Error bounds on the dipole moment μ_z of BeO⁺

BeO⁺ has a bond of 1.42 Å, with z pointing from Be to O. Ĥ is the Coulomb Hamiltonian of 7 electrons (4 more are frozen) in 8 orbitals: 3σ² 4σ² 1π³ of Hartree–Fock (ROHF) in cc-pVTZ, and the 4 virtual combinations closest to the ANO-RCC-MB space. Its rounded integrals define a finite-basis problem, not the continuum one. Energies are in mEh, with totals counted from E(ROHF) = −89.158 Eh. The spin-averaged Fock levels are 3σ −1517 (83% on O), 4σ −836 (95% on O), 1π −773/−501, 5σ −311 (99% on Be), 2π −124/−122 and 6σ 166 (79% on Be). Percentages are uncertified weights of orbitals on atoms and, below, of vectors in excitations i → a of the ROHF determinant (only the largest are listed).

ψ is the lowest of 588 ²B₂ states (in C₂v), and A is the dipole moment μ_z, Σqz over all charges q, about the centre of nuclear charge (in D). Operators are projected on these states. Atomic orbitals are the valence ANO-RCC-MB functions, projected on the active orbitals and Löwdin-orthogonalized. Enclose ⟨A⟩ in ψ from the means E, a and standard deviations σ, Δ of Ĥ, A in trial states φ: configuration interaction truncated by excitation rank. A sharp floor under the second level may be used. Bounds are rounded outwards. Widths are taken from the printed bounds; other table entries, intermediate steps and diagnostics use unrounded values.

As an exception, ratios quoted in the text come from the printed numbers. Bounds on sin θ are rounded up, and the worst-case cos θ down.

The one-electron matrix of A has the rounded eigenvalues −4, −2.1, −2.09, −0.9, 1.74, 4.73, 4.78, 8.58, and the frozen electrons add 4.56. Filling the unrounded ones from either end with 4 up spins and 3 down spins gives A₋ = −12.8 ≤ A ≤ A₊ = 42.5. Shell by shell, ROHF gives 4.561 (frozen electrons) − 2×1.624 (3σ) − 2×2.211 (4σ) − 3×1.694 (1π) ≈ −8.19. The determinant's Δ² = 2×1.72² (1π → 2π) + 2×1.36² (4σ → 6σ) + 1.34² (1π → 2π) + 2×0.866² (4σ → 5σ) + 2×0.343² (3σ → 6σ) + … ≈ 3.63², and its σ² = 203² is 24% 3σ 1π → 2π 6σ, 19% 1π² → 2π² and 13% 4σ 1π → 2π 6σ. The second ²B₂ level (90% 4σ → 5σ), rounded down, is β = 173. A verified Cholesky factorization of Ĥ − β plus a rank-one term proves that only ψ lies below it (this step needs the whole matrix, and is not timed below).

Write ψ = φ cos θ + χ sin θ, with χ ⊥ φ. Any admixture of levels above β adds to the spread of φ's energy, so (Temple, Eckart) tan θ ≤ σ/(β − E), which for CISD is 71.22/(173 + 28.0): at worst, sin θ = 0.335 and cos θ = 0.9422. If B ⪰ 0 has mean b in φ, Cauchy–Schwarz gives ⟨B⟩ ≥ ⟨ψ|B|φ⟩²/b ≥ (b cos θ − Δ sin θ)²/b for a positive bracket (Weinhold). Here a = −7.55 and Δ = 3.629. For B = A + 12.8 the bracket is 5.25×0.9422 − 3.629×0.335 = 3.73, so ⟨A⟩ ≥ −12.8 + 3.73²/5.25 ≈ −10.2. For B = 42.5 − A the bracket is 50.05×0.9422 − 3.629×0.335 = 45.94, so ⟨A⟩ ≤ 42.5 − 45.94²/50.05 ≈ 0.3.

The same steps for each trial state, with the milliseconds taken to find it, give:
φ | dimension | ms | E | σ | a | Δ | sin θ ≤ | lower | upper
ROHF | 1 | <0.1 | 0.0 | 203 | −8.19 | 3.63 | 0.762 | A₋ | 24.7
CIS | 12 | 0.2 | −1.3 | 202 | −8.17 | 3.64 | 0.757 | A₋ | 24.4
CISD | 78 | 0.3 | −28.0 | 71.2 | −7.55 | 3.63 | 0.335 | −10.2 | 0.3
CISDT | 248 | 2 | −29.7 | 16.5 | −7.58 | 3.53 | 0.0812 | −8.2 | −6.6
CISDTQ | 460 | 6 | −29.8 | 8.36 | −7.57 | 3.54 | 0.0413 | −7.87 | −7.19
CISDTQ5 | 566 | 12 | −29.8 | 0.997 | −7.572 | 3.54 | 0.00492 | −7.607 | −7.535
CISDTQ56 | 587 | 16 | −29.8 | 0.0319 | −7.5717 | 3.54 | 0.000158 | −7.5728 | −7.5705

The ROHF value, −8.19117, is first excluded by CISDTQ, and CISDTQ56 proves that correlation in this space raises ⟨A⟩ by 0.6183 to 0.6207 D. ⟨A⟩ is negative, as CISDT is the first to prove. The width at CISDTQ56 is 0.37% of 0.619, the distance from ROHF's −8.191 to the uncertified true −7.572.

Diagonalization (uncertified) gives E₀ = −29.83 and ⟨A⟩ = −7.57168, and locates the slack. For some of the trial states, the table compares the bound on sin θ that an exact E₀ would allow with the true value, and then shows what the error χ is made of and how much it changes ⟨A⟩:
φ | E − E₀ | Eckart's √((E − E₀)/(β − E₀)) | true sin θ | χ | unsigned cosine of χ and (A − a)φ | linear term, sin 2θ ⟨χ, Aφ⟩ | ⟨A⟩ − a
CISD | 1.9 | 0.097 | 0.032 | 79% triples | 0.16 | −0.037 | −0.026
CISDT | 0.080 | 0.020 | 0.0051 | 80% quadruples | 0.17 | 0.0062 | 0.0066
CISDTQ | 0.015 | 0.0086 | 0.0019 | 91% 5-fold excitations | 0.049 | 0.00065 | 0.00071
CISDTQ5 | 0.00015 | 0.00086 | 0.00015 | 95% 6-fold excitations | 0.0032 | 3.5×10⁻⁶ | 4.2×10⁻⁶

At CISDT, the bound on sin θ is 16 times the truth: it allows for an error only 203 above E₀, while the root-mean-square excitation is 3210. For CISDT, (A − a)φ is 91% singles and χ mainly quadruples, and taking the two as parallel overstates the linear term 5.9-fold.

With CISDTQ56's sin θ ≤ 0.000158, other observables are bounded too:
observable | range | ROHF | a | Δ | lower | upper
local spin of O, S² of the electrons in its valence atomic orbitals | [0, 6] | 1.0987 | 1.25610 | 0.918 | 1.25581 | 1.25639
quadrupole moment Θ_zz, ½Σq(3z² − r²) over all charges q, about the centre of nuclear charge (in ea₀²) | [−21.8, 12.1] | 6.131 | 6.08162 | 1.34 | 6.08119 | 6.08205

Varying Be–O, with new orbitals, CISDTQ56 gives:
Be–O | β − E | σ | sin θ ≤ | range | a | Δ | lower | upper
1.20 Å | 245 | 0.00423 | 1.74×10⁻⁵ | [−11.1, 37.4] | −6.53764 | 3.04 | −6.53776 | −6.53753
1.42 Å | 203 | 0.0319 | 0.000158 | [−12.8, 42.5] | −7.5717 | 3.54 | −7.5728 | −7.5705
1.70 Å | 146 | 0.0671 | 0.000458 | [−15.1, 49.2] | −8.5251 | 4.27 | −8.5291 | −8.5212
1.90 Å | 115 | 0.0584 | 0.000511 | [−16.8, 54] | −8.6623 | 4.83 | −8.6673 | −8.6573
2.30 Å | 90 | 0.00816 | 9.02×10⁻⁵ | [−20.1, 63.6] | −7.9972 | 5.22 | −7.9982 | −7.9962

So ⟨A⟩ is lower at 1.90 Å than at any other value shown.